Stretching zero-point energy of trifluoromethanesulfonic acid

Consider the 8 bonds of trifluoromethanesulfonic acid (SMILES O=S(=O)(O)C(F)(F)F), with the dihedral C–S–O–H near 90°, leaving out all other motion: 1 is C–F (1.322 Å, a = 2.15 Å⁻¹); 2 is C–S (1.877 Å, a = 1.66 Å⁻¹); 3 is O–S (1.453 Å, a = 2.21 Å⁻¹); 4 is O–S (1.444 Å, a = 2.23 Å⁻¹); 5 is O–S (1.627 Å, a = 1.99 Å⁻¹); 6 is C–F (1.324 Å, a = 2.15 Å⁻¹); 7 is C–F (1.331 Å, a = 2.15 Å⁻¹); 8 is O–H (0.974 Å, a = 2.31 Å⁻¹). With Δrᵢ a bond's extension and aᵢ its Morse parameter, let xᵢ = aᵢΔrᵢ ∈ ℝ, pᵢ = −i∂/∂xᵢ and yᵢ = 1 − exp(−xᵢ). Wilson's kinetic matrix and B3LYP/def2-SVP force constants, rounded and without couplings under 0.4%, give symmetric matrices g and f. In cm⁻¹, H = p·gp + y·fy, with

p·gp = 10.6(p₁² + p₆² + p₇²) + 5.32p₂² + 7.72p₃² + 7.86p₄² + 6.26p₅² + 94.9p₈² − 3.5p₁p₂ − 4.4(p₁p₆ + p₁p₇) − 1.1p₂p₃ − 1.2p₂p₄ − 0.53p₂p₅ − 3.2p₂p₆ − 3.3p₂p₇ − 2.9p₃p₄ − 1.5p₃p₅ − 1.4p₄p₅ − 3.1p₅p₈ − 4.3p₆p₇,
y·fy = 37300(y₁² + y₈²) + 23700y₂² + 52700y₃² + 54300y₄² + 28400y₅² + 37200y₆² + 35700y₇² + 3100y₁y₂ + 770y₁y₃ + 1500(y₁y₄ + y₃y₅ + y₃y₆) + 1400(y₁y₅ + y₃y₇ + y₄y₆) + 8900y₁y₆ + 8800(y₁y₇ + y₆y₇) − 710y₂y₃ − 640y₂y₄ + 3300y₂y₆ + 3600y₂y₇ − 530y₃y₄ − 680y₃y₈ + 910y₄y₅ + 800y₄y₇ − 670y₄y₈ + 850y₅y₆ + 2000y₅y₇ + 460y₅y₈.

Bound its lowest eigenvalue E. All claims are about this model, not about experiment.

Bounds, including any figure marked "at least", are rounded outwards (lower ones down, upper ones up); within lower bounds, ε and d·η/2 are rounded up, and the bonds' energies down. The percentages below come from the printed numbers.

Uncoupled, each bond would be a Morse oscillator with energy √(gᵢᵢfᵢᵢ) − gᵢᵢ/4, in all 626.142 + 353.753 + 635.913 + 651.333 + 420.079 + 625.299 + 612.509 + 1857.703 = 5782.731. Since |2gᵢⱼpᵢpⱼ| ≤ ε(gᵢᵢpᵢ² + gⱼⱼpⱼ²) for ε = |gᵢⱼ|/√(gᵢᵢgⱼⱼ), and likewise for f, paying for the cross terms leaves the shares (0.35, 0.107, 0.619, 0.62, 0.682, 0.375, 0.369, 0.936) of the gᵢᵢ and (0.658, 0.809, 0.913, 0.923, 0.892, 0.656, 0.637, 0.976) of the fᵢᵢ. So E ≥ 300.82 + 104.32 + 478.31 + 492.98 + 327.8 + 310.45 + 297.26 + 1776.04 = 4087.98, and with one quantum in bond 2 the next level is at least 4295.79.

Completing a square with any vector field F(x) gives p·gp ≥ div F − F·g⁻¹F. Take F = N(y − η) for a matrix N with diagonal d, so that div F = Σdᵢ(1 − yᵢ), and put η = f⁻¹d/2. What remains is a quadratic form, and

E ≥ tr N − d·η/2 whenever f − Nᵀg⁻¹N ⪰ 0.

For N = diag(436.8, 141.6, 508.6, 521.1, 339.7, 444.8, 435.1, 1843.2) that matrix has the pivots 13400, 17900, 16400, 12500, 6870, 9500, 3240, 8.02, and E ≥ 4670.9 − 29.32. The choice N = √(gf) makes the matrix vanish. Its trace is half the sum of the harmonic frequencies 575.1, 822.8, 1097.1, 1187.7, 1275.8, 1296.1, 1410.9, 3762.9, which before their rounding is at least 5714.27. It has d = (605.30, 329.22, 633.72, 649.38, 418.23, 605.30, 591.88, 1881.26) and η = (0.00612, 0.00582, 0.00594, 0.00594, 0.00645, 0.00612, 0.00612, 0.0253), whose unrounded values give d·η/2 ≤ 35.42.

From above, take the product of exp(−bᵢ(1 − mᵢ)xᵢ + bᵢyᵢ), with b = (59.32, 66.74, 82.62, 83.12, 67.36, 59.24, 58.03, 19.83) and means ⟨y⟩ = m = (0.00636, 0.00632, 0.00597, 0.00597, 0.00649, 0.00634, 0.00637, 0.0253). Its energy is 2874.70 (kinetic) + 2874.31 (variances) + 36.11 (m·fm). Ritz's method multiplies it by polynomials in y. Each distance below is to the best opposite bound, 5678.85 or 5679.42, relative to the anharmonic correction 35.42.

method | bound | distance | time
N diagonal | ≥ 4641.58 | 2930% | 40 ms
N on bonds that meet (34 entries) | ≥ 5651.1 | 80% | 80 ms
N full (64 entries) | ≥ 5678.85 | 1.6% | 50 ms
degree 0 (1 function) | ≤ 5785.2 | 300% | 90 ms
degree 2 (45 functions) | ≤ 5691.1 | 35% | 100 ms
degree 4 (495 functions) | ≤ 5680.8 | 5.5% | 200 ms
degree 6 (3003 functions) | ≤ 5679.42 | 1.6% | 300 ms

Temple's inequality cannot start, since 4295.79 is 1380 below the trial energy. So 5678.85 ≤ E ≤ 5679.42 for trifluoromethanesulfonic acid, and the uncoupled value is too high by at least 100.

Forcing some entries of N to zero, and maximizing its trace again, shows what the 5 kinds of pair with the largest |NᵢⱼNⱼᵢ| are worth; the loss is the fall in the lower bound. Couplings are relative to the geometric mean of the diagonal, and the correlation of the y's is the Ritz state's.

pairs | bonds | in g | in f | correlation | loss
(3,4) | O–S, O–S | −0.186 | −0.005 | −0.093 | 120
(1,2) | C–F, C–S | −0.233 | 0.052 | −0.146 | 110
(2,6) | C–S, C–F | −0.213 | 0.056 | −0.138 | 100
(2,7) | C–S, C–F | −0.220 | 0.062 | −0.145 | 100
(1,6) | C–F, C–F | −0.208 | 0.119 | −0.160 | 74

For other masses, recalculate the full N, and the Ritz value at degree 6 with b and m adapted to the new g. A deuteron on bond 8 makes g₈₈ = 50.31 and 5177.91 ≤ E ≤ 5178.47.

Gaps and ratios use the printed bounds unless stated. Intermediate decimals and uncertified values are each rounded from full precision. The final lower bound is that of the full N, kept to eight decimals.